Combining N-representability conditions on a budget: 7 electrons in 6 orbitals of the radical [NH]OCl

The radical ClHNO (SMILES [NH]OCl). Bond lengths in Å: N–O 1.23; O–Cl 1.90. We keep 7 electrons in 6 localized ROHF/cc-pVDZ orbitals of the doublet, and freeze the other 26. Filled in the mean field: 1 = s(Cl), 2 = p(Cl), 3 = p′(Cl). Half filled: 4 = σ*(N–O–Cl). Empty: 5 = outer hybrid(Cl), 6 = outer hybrid′(Cl). Outer orbitals lie beyond the valence shells.

H = Σ h_pq E_pq + ½ Σ (pq|rs)(E_pq E_rs − δ_qr E_ps), where E_pq = a_p†a_q + b_p†b_q, and a and b annihilate up and down electrons. Our bounds are for this finite model, defined by these rounded integrals, with h_pq = h_qp, (pq|rs) = (qp|rs) = (rs|pq) and all others zero. Repulsion integrals under 12 were replaced by their mean field. All energies are in millihartree.
h11 = −3846, h22 = −3183, h33 = −3174, h44 = −2429, h55 = −2060, h66 = −2061, h14 = 7, h25 = 395, h26 = 313, h34 = −72, h35 = −316, h36 = 395, h46 = −1, h56 = −2
(11|11) = 589, (11|22) = 529, (11|33) = 527, (11|44) = 376, (11|55) = 460, (11|66) = 461, (22|22) = 528, (22|33) = 468, (22|44) = 348, (22|55) = 443, (22|66) = 435, (33|33) = 525, (33|44) = 348, (33|55) = 433, (33|66) = 443, (44|44) = 395, (44|55) = 325, (44|66) = 326, (55|55) = 432, (55|66) = 391, (66|66) = 433
(12|12) = 114, (13|13) = 114, (14|14) = 59, (15|15) = 35, (16|16) = 35, (23|23) = 29, (24|24) = 16, (25|25) = 55, (26|26) = 39, (34|34) = 18, (35|35) = 39, (36|36) = 55, (45|45) = 20, (46|46) = 20, (56|56) = 21
(11|14) = −24, (11|25) = −80, (11|26) = −63, (11|34) = 16, (11|35) = 64, (11|36) = −80, (22|25) = −77, (22|26) = −61, (22|34) = 12, (22|35) = 54, (22|36) = −68, (22|56) = 21, (33|25) = −68, (33|26) = −54, (33|34) = 15, (33|35) = 61, (33|36) = −77, (33|56) = −20, (44|14) = 18, (44|25) = −47, (44|26) = −38, (44|35) = 38, (44|36) = −47, (55|14) = 17, (55|23) = −20, (55|25) = −67, (55|26) = −48, (55|34) = 12, (55|35) = 54, (55|36) = −61, (66|14) = 17, (66|23) = 21, (66|25) = −61, (66|26) = −53, (66|34) = 12, (66|35) = 48, (66|36) = −68
(12|15) = −24, (12|16) = −19, (12|45) = −28, (12|46) = −23, (13|15) = 19, (13|16) = −24, (13|45) = 22, (13|46) = −28, (14|25) = −26, (14|26) = −20, (14|35) = 20, (14|36) = −25, (15|24) = −14, (15|45) = 15, (16|34) = −14, (16|46) = 15, (25|26) = 35, (25|35) = −35, (25|36) = 33, (26|35) = −17, (26|36) = 35, (35|36) = −34

What is the best lower bound on the energy E of the lowest doublet that we can find, if the conditions that we add to P, Q and G may cost 1200 in all? The variational 2-RDM (two-electron reduced density matrix) lower bound, or bootstrap, is a semidefinite program. Its unknowns are the one- and two-body moments (expectation values), and it minimizes ⟨H⟩ under conditions that the true state meets. The moments that it finds, the minimizer, need not be those of any state. They can be taken real, and averaged over spin rotations. For an open shell, averaging over rotations makes the program smaller but the bound weaker. We start with the sum rules ⟨N⟩ = 7, ⟨E_pq N⟩ = 7⟨E_pq⟩ and ⟨S²⟩ = ¾, and with ⟨O†O⟩ ≥ 0 for every O that removes two electrons (the P condition), adds two (Q) or moves one (G).

For orbital 1, say, α1 = a1†a1, β1 = b1†b1, α1′ = 1 − α1, n1 = E11, m1 = 2 − n1, q1 = n1 − 1, S1 is its spin, and s1 and d1 project on single and double occupation. A configuration lists the number of electrons in each orbital. The upper bound comes from a trial state, here the lowest doublet eigenvector, at −13575.947. Its main configurations, with their weights rounded down, are 222100 99.2%, 211111 0.15%, 202120 0.07%, 220102 0.07%, 202111 0.06%, 211120 0.06%. Numbers are computed in floating point unless they are called proved. Proved bounds are rounded outwards. Unproved energies and gains can be off by 1 in their last digit, as we round them so that they add up. Working uses the printed numbers, an expectation value given without working uses the unrounded moments, and a 0 may be a small number rounded.

P, Q and G give −13578.426, which leaves a gap of 2.479. We show a few of the moments, rounded, in units of 10⁻⁴. We mostly pick ones that differ a lot from the trial state's, or that a test below depends on.
moment | meaning | trial state | minimizer
d5 | outer hybrid(Cl) doubly occupied | 20 | 31
q4 | excess electrons in σ*(N–O–Cl) | 11 | 61
s4 | σ*(N–O–Cl) singly occupied | 9987 | 9939
n5n6 | electrons in outer hybrid(Cl) times electrons in outer hybrid′(Cl) | 29 | 78
S2·S4 | spin correlation of p(Cl) and σ*(N–O–Cl) | 0 | 16
S3·S4 | spin correlation of p′(Cl) and σ*(N–O–Cl) | 0 | 16
E51² | a pair from s(Cl) to outer hybrid(Cl) | −208 | −467
Against the trial state, the minimizer changes the terms of H that move no electrons by +2.62. Among the others, it saves most on moving a pair from s(Cl) to outer hybrid(Cl) (−0.91), then a pair from s(Cl) to outer hybrid′(Cl) (−0.90), then two electrons from s(Cl) and p′(Cl) to σ*(N–O–Cl) and outer hybrid(Cl) (−0.63).

Erdahl's T1 condition is ⟨O†O + OO†⟩ ≥ 0 for any sum O of products of three annihilators. The three-body terms cancel. T2 is like T1, but for products of a creator followed by two annihilators. The negative eigenvalues of the whole T1 matrix, over spin orbitals, add up to −366 in those units, with most weight on products of the orbitals 236 (10%), 235 (10%), 136 (8%) and 125 (8%). Those of T2 add up to −1408, led by 6†25 (5%), 5†36 (5%), 5†25 (4%) and 6†36 (4%).

To find the numbered tests, we scan thousands of simple inequalities at the minimizer, and pick a few that it breaks, favouring short ones with a large estimated gain.

(1) While σ*(N–O–Cl) holds one electron, the other orbitals have spin 0 or 1, to make ½ in all. Then S4·S = ½(S² + S4² − (S − S4)²) is ¾ or −¼. So S4·S ≤ ¾ s4.
⟨S4·S⟩ = ⟨¾ s4 + S1·S4 + S2·S4 + S3·S4 + S4·S5 + S4·S6⟩ = ¾(9939) + (−4) + 16 + 16 + (−5) + (−5) ≈ 7472
⟨¾ s4 − S4·S⟩ = ¾(9939) − 7472 = −17.75, which is impossible. The trial state gives 0.

(2) This tests the amplitude for moving two electrons from p′(Cl) and outer hybrid(Cl) to p(Cl) and outer hybrid′(Cl) with the T2 operators u = b5†a3a5, v = b5†a2a6 and w = b6†a2a5, writing (u,v) for ⟨u†v + vu†⟩.
(u,u) = ⟨α3α5β5′ + α3′α5′β5⟩ = ⟨α5 − α3′α5 + α3′β5 − α5β5⟩ = 39 − 21 + 18 − 31 = 5
(v,v) = ⟨α2β5′α6 + α2′β5α6′⟩ = ⟨α6 + α2′β5 − α2′α6 − β5α6⟩ = 39 + 22 − 22 − 21 = 18
(w,w) = ⟨α2α5β6′ + α2′α5′β6⟩ = ⟨α5 − α2′α5 + α2′β6 − α5β6⟩ = 39 − 27 + 18 − 21 = 9
(u,v) = ⟨a2†a6†a5a3⟩ = −17
(u,w) = ⟨−a3†b6†b5a2⟩ = 0
(v,w) = ⟨−a6†b6†b5a5⟩ = −5
For O = 3u + 2v + w, (O,O) = 9(5) + 4(18) + 9 + 12(−17) + 6(0) + 4(−5) = −98, which is impossible. The trial state gives 13.1.

(3) X = α2′ + α3′ + β5 − α5 − α6 takes integer values, so X(X − 1) ≥ 0.
⟨½X(X − 1)⟩ = ⟨α5 + α6 + α2′α3′ − α2′α5 + α2′β5 − α2′α6 − α3′α5 + α3′β5 − α3′α6 − α5β5 + α5α6 − β5α6⟩ = 39 + 39 + 5 − 27 + 22 − 22 − 21 + 18 − 27 − 31 + 18 − 21 = −8, which is impossible. The trial state gives 2.7. Mixing in 8/10.7 ≈ 75% of the trial state would repair it, so alone it can close at most that much of the gap.

(4) This tests the amplitude for moving two electrons from p(Cl) and outer hybrid(Cl) to p′(Cl) and outer hybrid′(Cl) with the T2 operators u = b5†a2a5, v = b5†a3a6 and w = b6†a3a5.
(u,u) = ⟨α2α5β5′ + α2′α5′β5⟩ = ⟨α5 − α2′α5 + α2′β5 − α5β5⟩ = 39 − 27 + 22 − 31 = 3
(v,v) = ⟨α3β5′α6 + α3′β5α6′⟩ = ⟨α6 + α3′β5 − α3′α6 − β5α6⟩ = 39 + 18 − 27 − 21 = 9
(w,w) = ⟨α3α5β6′ + α3′α5′β6⟩ = ⟨α5 − α3′α5 + α3′β6 − α5β6⟩ = 39 − 21 + 22 − 21 = 19
(u,v) = ⟨a3†a6†a5a2⟩ = 12
(u,w) = ⟨−a2†b6†b5a3⟩ = 4
(v,w) = ⟨−a6†b6†b5a5⟩ = −5
For O = 4u − 3v − w, (O,O) = 16(3) + 9(9) + 19 − 24(12) − 8(4) + 6(−5) = −202, which is impossible. The trial state gives 22.7.

T2′ extends T2 by letting each of its two squares add its own single annihilators, on any of the same orbitals, to O. Braces limit O to some orbitals. Three sets in braces give the orbitals for each of O's three factors. We can ask that a few orbitals have a positive reduced density matrix, with only the electron numbers and spins that the other orbitals can complete. Its higher moments are new unknowns, shared with any other condition on those orbitals.
A condition's cost is its number of Lagrange multipliers: one for an equation or inequality, and r(r + 1)/2 for each spin block with r rows, which makes 2034 for P, Q and G. Its least eigenvalue is that of its matrix at the current minimizer, in the moments' units, with a row for each distinct product of operators. Its gain is the rise in the bound when we add it and solve again. A density matrix has a row for each allowed state. Higher moments are chosen to make the least eigenvalue as large as possible, even where kept conditions share them.
These are the candidates, each tried on its own. Some come from the tests. The others are of types drawn at random, with any orbitals picked from many choices for a large estimated gain, at this minimizer or at the one with another candidate added.
condition | cost | least eigenvalue | gain
(a) (2) alone | 1 | – | 0.345
(b) (3) alone | 1 | – | 0.099
(c) T2 on {5,6}†{2,3}{5,6} | 172 | −14 | 1.039
(d) T2′ on {4}†{5,6}{2,3,6} | 246 | −2.9 | 0.016
(e) density matrices of {2,3,6}, {2,5,6} and {3,5,6} | 312 | −0.99 | 0.934
(f) density matrices of {2,3,5}, {2,5,6} and {3,5,6} | 312 | −0.99 | 0.939
(g) T2′ on {5,6}†{2,3}{5,6} | 336 | −15 | 1.132
(h) T2 on {2,3,6} | 423 | −7.5 | 0.168

Do the gains add? We try some pairs.
conditions | cost | sum of their gains | gain together
(a) and (b) | 2 | 0.444 | 0.345
(a) and (d) | 247 | 0.361 | 0.403
(a) and (e) | 313 | 1.279 | 0.978
(a) and (f) | 313 | 1.284 | 0.977
(b) and (f) | 313 | 1.038 | 0.939
(c) and (d) | 418 | 1.055 | 1.151
(c) and (e) | 484 | 1.973 | 1.140
(c) and (h) | 595 | 1.207 | 1.060
(d) and (f) | 558 | 0.955 | 1.013
(e) and (f) | 624 | 1.873 | 0.995
(e) and (g) | 648 | 2.066 | 1.171
(e) and (h) | 735 | 1.102 | 0.934
Of these pairs, (e) and (g) overlap most, by 0.895. (c) and (d) help each other most, by 0.096.

These are all the combinations that fit the budget and leave no room for another candidate.
conditions | cost | sum of their gains | gain together
(a), (b), (c), (d), (e) and (f) | 1044 | 3.372 | 1.209
(a), (b), (c), (d), (e) and (g) | 1068 | 3.565 | 1.218
(a), (b), (c), (d), (e) and (h) | 1155 | 2.601 | 1.182
(a), (b), (c), (d), (f) and (g) | 1068 | 3.570 | 1.217
(a), (b), (c), (d), (f) and (h) | 1155 | 2.606 | 1.188
(a), (b), (c), (d), (g) and (h) | 1179 | 2.799 | 1.197
(a), (b), (c), (e), (f) and (g) | 1134 | 4.488 | 1.184
(a), (b), (e), (f) and (h) | 1049 | 2.485 | 1.036
(a), (b), (e), (g) and (h) | 1073 | 2.678 | 1.171
(a), (b), (f), (g) and (h) | 1073 | 2.683 | 1.172
We keep (a), (b), (c), (d), (e) and (g). Adding up the separate gains would have chosen (a), (b), (c), (e), (f) and (g), and lost 0.034.

The gap is now 1.261. What is still wrong with the minimizer? The unit is now 10⁻⁵.
moment | meaning | trial state | minimizer
q4 | excess electrons in σ*(N–O–Cl) | 107 | 311
s4 | σ*(N–O–Cl) singly occupied | 99875 | 99685
m2q4 | holes in p(Cl) times excess electrons in σ*(N–O–Cl) | 57 | 400
S2·S4 | spin correlation of p(Cl) and σ*(N–O–Cl) | 2 | 68
E52E63 | electrons from p(Cl) to outer hybrid(Cl) and from p′(Cl) to outer hybrid′(Cl) | −7498 | −8172
Against the trial state, the minimizer changes the terms of H that move no electrons by +1.47. Among the others, it saves most on moving two electrons from p(Cl) and p′(Cl) to outer hybrid(Cl) and outer hybrid′(Cl) (−0.47), then a pair from s(Cl) to outer hybrid(Cl) (−0.47), then a pair from s(Cl) to outer hybrid′(Cl) (−0.45).

The negative eigenvalues of T1 add up to −1335, led by 156 (20%), 125 (7%), 136 (7%) and 245 (6%). Those of T2 add up to −5224, led by 1†15 (4%), 1†16 (4%), 1†12 (3%) and 1†13 (3%).

(5) Let T = S1 + S4, the spin of s(Cl) and σ*(N–O–Cl), and R = S − T. They must couple to spin ½, so T·S = ½(S² + T² − R²) is 0 if T² = 0, and otherwise has these ranges: T² = ¾, −¼ to ¾; T² = 2, −½ to 1. So T² − T·S ≥ 0.
⟨T·R⟩ = ⟨S1·S2 + S1·S3 + S1·S5 + S1·S6 + S2·S4 + S3·S4 + S4·S5 + S4·S6⟩ = −36 + (−31) + 0 + (−4) + 68 + 64 + (−12) + (−9) = 40
With T·S = T² + T·R, ⟨T² − T·S⟩ = ⟨−T·R⟩ = −40, which is impossible. The trial state gives 23.7.

(6) X = β4 + α5 + α6 − α2′ − α3′ takes integer values, so X(X − 1) ≥ 0.
⟨½X(X − 1)⟩ = ⟨α2′ + α3′ + α2′α3′ − α2′β4 − α2′α5 − α2′α6 − α3′β4 − α3′α5 − α3′α6 + β4α5 + β4α6 + α5α6⟩ = 411 + 403 + 118 − 329 − 258 − 197 − 318 − 194 − 251 + 277 + 270 + 57 = −11, which is impossible. The trial state gives 18.9.

Leaving out each addition in turn would lose 0.000, 0.000, 0.000, 0.047, 0.027 and 0.036. So T2 on {5,6}†{2,3}{5,6}, for one, could now be dropped. For comparison, P, Q and G would leave 0.806 with all of T1 at a cost of 2695, or 0.025 with all of T2′ at a cost of 30201.

For the member of the multiplet with Sz = S, which S₊ annihilates, instead of the average over rotations, P, Q and G alone would cost 5772 and leave an energy gap of 0.976.

For the conditions that we kept, the Lagrange multipliers write H as a constant plus terms with nonnegative expectation values (a sum-of-squares certificate, too long to print). Rounding them and the trial state, checking in exact arithmetic and rounding the result outwards proves −13577.209 ≤ E ≤ −13575.946.
Evaluating the certificate in the trial state shows where the remaining gap is, rounded so as to add up: 0.145 in P, 0.432 in Q, 0.402 in G, 0.020 in T2 on {5,6}†{2,3}{5,6}, 0.065 in T2′ on {4}†{5,6}{2,3,6}, 0.067 in the density matrices of {2,3,6}, {2,5,6} and {3,5,6} and 0.130 in T2′ on {5,6}†{2,3}{5,6}. The other conditions have under 0.001 each.